Sums of squares for the gap of a 5-state chain with a matrix-product ground state

On an infinite chain with the states |0⟩, |1⟩, |2⟩, |3⟩, |4⟩, Ω has amplitudes ⋯A(s₁)A(s₂)⋯, where
A(0) = [[0,1,0], [0,0,1], [1,0,0]]
A(1) = [[0,1,0], [0,0,1], [−1,0,0]]
A(2) = [[0,0,0], [0,1,0], [0,0,−2]]
A(3) = [[0,0,2], [1,0,0], [0,1,0]]
A(4) = [[0,0,1], [1,0,0], [0,−2,0]]
In H = Σhᵢ, each h projects 2 adjacent sites on the kernel of their density matrix in Ω. Bound the bulk gap Δ.

All bounds are rounded outwards (lower ones down, upper ones up). The percentage width comes from the printed bounds, as does the percentage after “at least”, which is rounded down.

The entries of A(s₁)A(s₂) give the 2-site states that occur in Ω:
(1,1): |03⟩ + |04⟩ + |13⟩ + |14⟩ + 2|30⟩ − 2|31⟩ + |40⟩ − |41⟩
(1,2): |02⟩ + |12⟩ + 2|33⟩ − 4|34⟩ + |43⟩ − 2|44⟩
(1,3): |00⟩ + |01⟩ + |10⟩ + |11⟩ − 4|32⟩ − 2|42⟩
(2,1): |00⟩ − |01⟩ + |10⟩ − |11⟩ + |23⟩ + |24⟩
(2,2): |03⟩ − 2|04⟩ + |13⟩ − 2|14⟩ + |22⟩ + |30⟩ + |31⟩ + |40⟩ + |41⟩
(2,3): −2|02⟩ − 2|12⟩ + |20⟩ + |21⟩ + 2|33⟩ + |34⟩ + 2|43⟩ + |44⟩
(3,1): −2|20⟩ + 2|21⟩ + |33⟩ + |34⟩ − 2|43⟩ − 2|44⟩
(3,2): |00⟩ + |01⟩ − |10⟩ − |11⟩ − 2|23⟩ + 4|24⟩ + |32⟩ − 2|42⟩
(3,3): 2|03⟩ + |04⟩ − 2|13⟩ − |14⟩ + 4|22⟩ + |30⟩ + |31⟩ − 2|40⟩ − 2|41⟩
They span 9 of 25 dimensions. Products of length 2 span all 3×3 matrices and 3 sites have exactly 9 zero-energy states. So on any longer stretch those differ only by their end indices, and Ω is the infinite chain's only one. The range of h, split into the parts P that it does not mix, is the orthogonal complement, spanned by these vectors:
P₁: |00⟩ + |01⟩ + |42⟩; |00⟩ − |01⟩ − |10⟩ + |11⟩; |00⟩ − |11⟩ − |23⟩ − |24⟩; 2|10⟩ − 2|23⟩ + |42⟩; |00⟩ + |01⟩ + |10⟩ + |11⟩ + |23⟩ − |24⟩ + 2|32⟩ − 2|42⟩
P₂: |02⟩ − |12⟩; |02⟩ + |12⟩ + |20⟩ + |33⟩ + |34⟩; 2|21⟩ − |33⟩ − |34⟩ + |44⟩; |02⟩ − |20⟩ − |21⟩ + 2|33⟩ − |43⟩ + 2|44⟩; |12⟩ − 2|20⟩ − |33⟩ + |34⟩ + 3|43⟩ − |44⟩
P₃: |13⟩ − |40⟩; |04⟩ + |13⟩ + |31⟩; |03⟩ + |04⟩ − |14⟩ − |30⟩ − |31⟩ + |41⟩; |03⟩ − |04⟩ + 2|14⟩ + |31⟩; |04⟩ − |13⟩ + |30⟩ + 2|41⟩; |03⟩ − |13⟩ − |14⟩ − 2|22⟩ + |30⟩ − |40⟩

The transfer map E(X) = ΣA(s)XA(s)ᵀ is [[0,2,5], [2,1,2], [2,5,4]] on X₁₁,X₂₂,X₃₃ and [[0,2,3], [−1,−2,0], [0,0,0]] on X₁₂,X₂₃,X₃₁ (likewise transposed). From x²(x − 8)(x² + 3x + 4)(x² + 2x + 2)² = 0 its top eigenvalue is λ = 8, with left eigenvector L = diag(6, 11, 13) and right R = diag(3, 2, 4). The next in modulus is 2.00e^(±0.77πi), so the correlation length is 0.721.

One site has density matrix [[95,17,0,0,0], [17,95,0,0,0], [0,0,230,0,0], [0,0,0,155,29], [0,0,0,29,161]]/736. A single mode Σₓe^(ikx)(Oₓ − ⟨O⟩)Ω is orthogonal to Ω, so Δ is at most its energy f/S, where f and S are the Fourier sums over all x of ⟨O₀†HOₓ⟩ and of the connected Cₓ = ⟨O₀†Oₓ⟩. The 9 best distinct bounds from the |s⟩⟨t| (all of these have ⟨O⟩ = 0), with k the best multiple of π/2 or π/3 for each O:
O | C₀, C₁, C₂ | f | k | S | Δ ≤
|2⟩⟨0| | 95/736, −11/736, 77/23552 | 0.156 − 0.0131 cos k | π | 0.166 | 1.02
|2⟩⟨1| | 95/736, −11/736, 77/23552 | 0.156 − 0.0164 cos k | π | 0.166 | 1.04
|2⟩⟨4| | 7/32, −13/368, 1/736 | 0.268 − 0.0373 cos k | π | 0.285 | 1.08
|3⟩⟨0| | 95/736, 81/2944, −3/11776 | 0.1421 + 0.01702 cos k | 0 | 0.1829 | 0.870
|3⟩⟨1| | 95/736, −59/2944, −3/5888 | 0.142 − 0.0337 cos k | π | 67/400 | 1.05
|3⟩⟨2| | 5/16, −13/1472, −95/11776 | 0.2835 + 0.008724 cos k | π | 597/1840 | 0.847
|4⟩⟨0| | 95/736, −65/2944, 3/1472 | 0.1433 − 0.01211 cos k | π | 127/736 | 0.901
|4⟩⟨1| | 95/736, 21/2944, −57/5888 | 0.14326 − 0.0065775 cos k | π/2 | 0.14877 | 0.963
|4⟩⟨2| | 5/16, −13/368, 1/736 | 0.338 − 0.00282 cos k | π | 0.379 | 0.900
Optimizing a plane wave of one tensor B that replaces the A's on 1, 2, 3 sites (36, 180, 900 parameters, 9 s) gives Δ ≤ 0.311, 0.298, 0.297 at k = 31π/48, 2π/3, 2π/3.

Lower bounds. Let εₘ be the least nonzero level of m consecutive terms with open ends. Terms more than 1 apart commute, so their products are ≥ 0, and ‖h‖ ≤ 1. Squaring the block and adding its translates, as Knabe did, then gives Δ ≥ (mεₘ − 1)/(m − 1), which no length below makes positive. More flexibly, a semidefinite program makes Σᵢⱼhᵢhⱼ/(m − |i − j|) − γΣhᵢ/m + Y⊗1 − 1⊗Y ≥ 0 on the block, where Y acts on the excited states of m − 1 terms, within each class of strings that they connect. Over all translates Y cancels and only distant products are missing, so H² ≥ γH and Δ ≥ γ.
m | largest matrix | εₘ ≥ | unknowns in Y | γ | seconds
2 | 42 | 0.2674 | 51 | fails (≈ −0.0036) | 0.05
3 | 209 | 0.2693 | 2301 | 0.281 | 7

What mattered at m = 3. Each version of that inequality is limited by a worst block state (uncertified), whose products at distance 0, 1, … add up to about the best γ, in units of its energy. With Y = 0 it has 19, 50, 31% of its energy on successive terms, whereas Y forces equal shares.
version | % of its energy in the leading parts of h | products by distance | γ
Y = 0 | P₃: 41, P₂: 37, P₁: 22 | 1.000, −1.094, 0.010 | none
no products beyond distance 1 | P₂: 34, P₁: 34, P₃: 32 | 1.000, −0.886 | 0.113
full | P₂: 51, P₃: 27, P₁: 22 | 1.000, −0.758, 0.040 | 0.281
The best trial state puts 22, 51, 27% of its energy in P₁, P₂, P₃.

So 0.281 ≤ Δ ≤ 0.297, a width of 5.4% of the upper bound. The level ε₃ ≤ 0.2694, with 27, 51, 22% of its energy on successive terms, lies at least 4.1% below Δ: the ends put it inside the bulk gap. A ring of 6 sites has gap 0.297 (uncertified).